Free energy of a spin-1 Heisenberg cluster of seven sites

Quantum spins a, b, c, d, e, f, g of size 1 have H = ΣJ S·S′ = a·b + b·c + b·d + b·e + b·f + b·g − 2 (a·c + a·f + d·e + e·f). With ħ and Boltzmann's constant 1, bound F = −T ln Z at T = 2.

Bounds are rounded outwards (lower ones down, upper ones up), and the gaps between them come from the printed numbers.

There are 3⁷ = 2187 states. With X = S(S + 1) = 2, the means mₙ of Hⁿ over them are m₁ = 0, m₂ = ΣJ²XX′/3 = (6×2² + 4×4×2²)/3 = 88/3 and, with four triangles, abc, abf, bde and bef, m₃ = (2/3)ΣΠ(JX) − ΣJ³XX′/6 = (2/3)(−4×16) − (−104)/6 = −76/3. Exact integer traces give the next ones as 21568/9, −169780/27, 7963688/27, −4100236/3.

Adding angular momenta, b·(a + c + d + e + f + g) ≥ −7, −2 a·(c + f) ≥ −4 and −2 e·(d + f) ≥ −4, so H ≥ −15. Likewise b·(a + c + d + e + f + g) ≤ 6, −2 a·(c + f) ≤ 6 and −2 e·(d + f) ≤ 6, so H ≤ 18.

Z/2187 is the mean over the spectrum of φ(x) = exp(−(1/2)x), whose derivatives alternate in sign. A Gauss, Radau or Lobatto rule replaces the spectrum by a few weighted nodes with the same first K moments. It fixes none, one or both of those two ends as nodes, and the others are the roots of an orthogonal polynomial. By Hermite's remainder it overestimates Z if it has a node at −15, and otherwise underestimates it.
K = 2: Radau gives (88/763) φ(−15) + (675/763) φ(88/45) ≈ 208.5 + 0.3, so F ≥ −26.064.
   Radau gives (243/265) φ(−44/27) + (22/265) φ(18) ≈ 2.071 + 1×10⁻⁵, so F ≤ −16.836.
K = 3: Lobatto gives 0.07406 φ(−15) + 0.8874 φ(170/361) + 0.03850 φ(18) ≈ 133.9 + 0.7 + 5×10⁻⁶, so F ≥ −25.186.
   Gauss, from the roots of 66x² + 57x − 1936, gives 0.46026 φ(−5.8650) + 0.5397 φ(5.001) ≈ 8.641 + 0.044, so F ≤ −19.703.
K = 4: Radau, from the roots of 36177x² − 122061x − 761396, gives 0.032553 φ(−15) + 0.6007 φ(−3.201) + 0.3667 φ(6.575) ≈ 58.86 + 2.98 + 0.01, so F ≥ −23.630.
   Radau, from the roots of 30711x² + 118506x − 750958, gives 0.33648 φ(−7.2374) + 0.6503 φ(3.379) + 0.01323 φ(18) ≈ 12.547 + 0.120 + 2×10⁻⁶, so F ≤ −20.458.
K = 5: Lobatto, from the roots of x² − 0.7549x − 22.28, gives 0.024696 φ(−15) + 0.4958 φ(−4.358) + 0.4734 φ(5.113) + 0.006134 φ(18) ≈ 44.65 + 4.38 + 0.04 + 8×10⁻⁷, so F ≥ −23.168.
   Gauss, from the roots of x³ + 2.2953x² − 79.715x − 41.996, gives 0.1481 φ(−9.911) + 0.6311 φ(−0.5208) + 0.2208 φ(8.136) ≈ 21.02 + 0.82 + 0.004, so F ≤ −21.548.
K = 6: Radau, from the roots of x³ − 4.1141x² − 58.089x + 92.898, gives 0.015919 φ(−15) + 0.28260 φ(−6.674) + 0.56364 φ(1.498) + 0.13784 φ(9.290) ≈ 28.78 + 7.95 + 0.27 + 0.001, so F ≥ −22.603.
   Radau, from the roots of x³ + 5.9338x² − 65.675x − 130.97, gives 0.104377 φ(−10.8679) + 0.5777 φ(−1.792) + 0.3152 φ(6.726) + 0.002757 φ(18) ≈ 23.908 + 1.415 + 0.011 + 3×10⁻⁷, so F ≤ −21.844.

Twenty traces took 5 s. Gaps are relative to −T ln 2187 − F, which is 6.91 at the last row's midpoint, and some odd K are skipped.
K | F ≥ | F ≤ | gap
6 | −22.603 | −21.844 | 11%
7 | −22.463 | −22.150 | 4.5%
8 | −22.340 | −22.220 | 1.7%
9 | −22.316 | −22.275 | 0.59%
10 | −22.299 | −22.285 | 0.20%
12 | −22.29403 | −22.29302 | 0.015%
14 | −22.293694 | −22.293634 | 0.00087%
16 | −22.2936766 | −22.2936740 | 3.8×10⁻⁵%
For the lower bound at K = 6, the bond-by-bond floor −20 gives −23.711.

The susceptibility has χT = tr M²e^(−H/T)/Z, with M = ΣSᶻ. The same rules bound that trace, on the spectrum weighted by M², and it is divided by the opposite bound on Z. The mean of M² over all states is ΣX/3 = 14/3, that of M²H is (2/9)ΣJXX′ = −16/9, and higher powers of H give 3784/27, −9320/27, 1015160/81, −1802648/27. With K = 12:
T | F ≥ | F ≤ | χT ≥ | χT ≤
8 | −63.404 | −63.403 | 4.941 | 4.942
4 | −34.527 | −34.526 | 5.411 | 5.412
2 | −22.295 | −22.293 | 6.713 | 6.720
1 | −17.92 | −17.86 | 8.04 | 8.79
1/2 | −16.35 | −16.05 | 6.21 | 15.91